Consistent marginals for the spin-(3/2, ½) Heisenberg chain with a field along z

Each cell n ∈ ℤ has spins aₙ and bₙ of lengths 3/2 and ½ (ħ = 1), and

H = Σₙ [aₙ·bₙ + bₙ·aₙ₊₁ − 1.5 (aᶻₙ + bᶻₙ)].

Bound the ground-state energy per cell, e, by requiring a cluster's density matrix to look translation invariant.

Gaps and percentages come from the printed, rounded numbers, unless stated otherwise.

On the consecutive sites a₁, b₁, a₂, b₂, a₃ (written a₁…a₃), sharing each term equally among its copies gives

K = (1/2) (a₁·b₁ + a₂·b₂ + b₁·a₂ + b₂·a₃) − (1/2) (aᶻ₁ + aᶻ₂ + aᶻ₃) − (3/4) (bᶻ₁ + bᶻ₂),

whose translates add up to H. The lowest sectors of K begin at −3.123 for total Sᶻ = 5/2 (25 states), −3.5663 for 7/2 (13) and −2.694 for 9/2 (5). So e ≥ −3.5663 (bounds are verified and rounded outwards). Averaged over translations, the true state has the same reduced density matrix (marginal) on a₁b₁a₂ and a₂b₂a₃, and minimizing ⟨K⟩ under that condition raises the bound to −3.4724. To see what matters, each row below requires one more operator to have the same mean on all its copies in the cluster. Each was picked for its gain and simplicity, from up to 13 tried at that step.

operator | copies' means in the previous optimal density matrix | e ≥ | part of the full gain so far | lost if only this row is dropped (from unrounded values)
aᶻₙ | 1.40, 1.32, 1.40 | −3.5565 | 10% | 99%
aₙ·bₙ | −1.08, −0.88 | −3.4876 | 84% | 15%
bₙ·aₙ₊₁ | −0.86, −1.03 | −3.4733 | 99% | 15%

The multipliers of these conditions add terms that cancel between translates. Rounded, they give the certificate

K′ = 0.25 a₁·b₁ + 0.75 a₂·b₂ + 0.75 b₁·a₂ + 0.25 b₂·a₃ − 1.5 aᶻ₂ − 0.75 bᶻ₁ − 0.75 bᶻ₂.

The lowest sectors of K′ begin at −3.385 for total Sᶻ = 3/2, −3.437 for 5/2 and −3.4796 for 7/2. So e ≥ −3.4796. The last row's −3.4733 uses the multipliers before rounding, and the full −3.4724 uses all the conditions, in separate certificates.

On a₁…b₃, equal shares give −3.5684, and equal marginals on a₁…b₂ and a₂…b₃ give −3.4716.

operator | copies' means in the previous optimal density matrix | e ≥ | part of the full gain so far
aᶻₙ | 1.46, 1.35, 1.12 | −3.48981 | 81%
aˣₙbˣₙ + aʸₙbʸₙ | −0.53, −0.37, −0.46 | −3.4731 | 98%

Rounded, the multipliers of these conditions give

K″ = 0.35 a₁·b₁ + 0.3 a₂·b₂ + 0.35 a₃·b₃ + 0.5 b₁·a₂ + 0.5 b₂·a₃ + 0.05 aᶻ₁ − 0.85 aᶻ₂ − 0.7 aᶻ₃ − 0.5 bᶻ₁ − 0.5 bᶻ₂ − 0.5 bᶻ₃ − 0.15 (aˣ₁bˣ₁ + aʸ₁bʸ₁) + 0.3 (aˣ₂bˣ₂ + aʸ₂bʸ₂) − 0.15 (aˣ₃bˣ₃ + aʸ₃bʸ₃).

The lowest sectors of K″ begin at −3.438 for total Sᶻ = 2, −3.47622 for 3 and −3.436 for 4. So e ≥ −3.4763. The last row's −3.4731 uses the multipliers before rounding, and the full −3.4716 uses all the conditions, in separate certificates.

Matrix-product states of bond dimension χ give e ≤ −3.4643 (χ = 2), −3.46714 (χ = 4) and −3.46723 (χ = 8 to 32). The best product state found has −3.00000, so the correlation energy is about 0.46723. The table's three lower bounds impose no condition, equal means for the terms of H, and equal marginals. The gap from the third to −3.46723 is given relative to the correlation energy.

best cluster tried of each length | states | no condition | terms of H | marginals | gap | time
a₁b₁a₂ | 32 | −3.631 | −3.631 | −3.631 | 35% | 0.04 s
a₁…b₂ | 64 | −3.636 | −3.501 | −3.50001 | 7.0% | 0.07 s
a₁…a₃ | 256 | −3.5663 | −3.4733 | −3.4724 | 1.1% | 0.2 s
a₁…b₃ | 512 | −3.5684 | −3.4718 | −3.4716 | 0.94% | 0.4 s
b₁…b₄ | 1024 | −3.534 | −3.4684 | −3.46801 | 0.17% | 2 s

Hence −3.46801 ≤ e ≤ −3.46723. The lower bound comes from the marginals on b₁…b₄, by a separate certificate that is not printed. On b₁…b₄, operators outside H close 33% of the gap left at −3.4684.

uncertified mean | optimum on 5 spins | on 7 | trial state
aₙ·bₙ | −0.984 | −0.984 | −0.984
bₙ·aₙ₊₁ | −0.984 | −0.984 | −0.984
aᶻₙ | 1.353 | 1.356 | 1.357
bᶻₙ | −0.350 | −0.356 | −0.357

The optimum has entropy 0.59 bits on a₁…a₃ but 0.77 on a₁b₁a₂, a drop that no translation-invariant state can have. On b₁…b₄ the drop is 0.16 bits.

With coefficient g on O = aᶻₙ + bᶻₙ, equal marginals within a₁…b₃ and freshly optimized trial states with χ ≤ 16 give:

g | e ≥ | e ≤ | product state | gap | ⟨O⟩ at the optimum | in the trial state
−0.375 | −2.3466 | −2.3422 | −1.8750 | 0.94% | 1.000 | 1.000
−0.75 | −2.7216 | −2.7172 | −2.2500 | 0.94% | 1.000 | 1.000
−1.5 | −3.4716 | −3.46723 | −3.00000 | 0.94% | 1.000 | 1.000
−2.25 | −4.2216 | −4.2172 | −3.7656 | 0.97% | 1.000 | 1.000
−3 | −5.014 | −4.989 | −4.750 | 10% | 1.333 | 1.213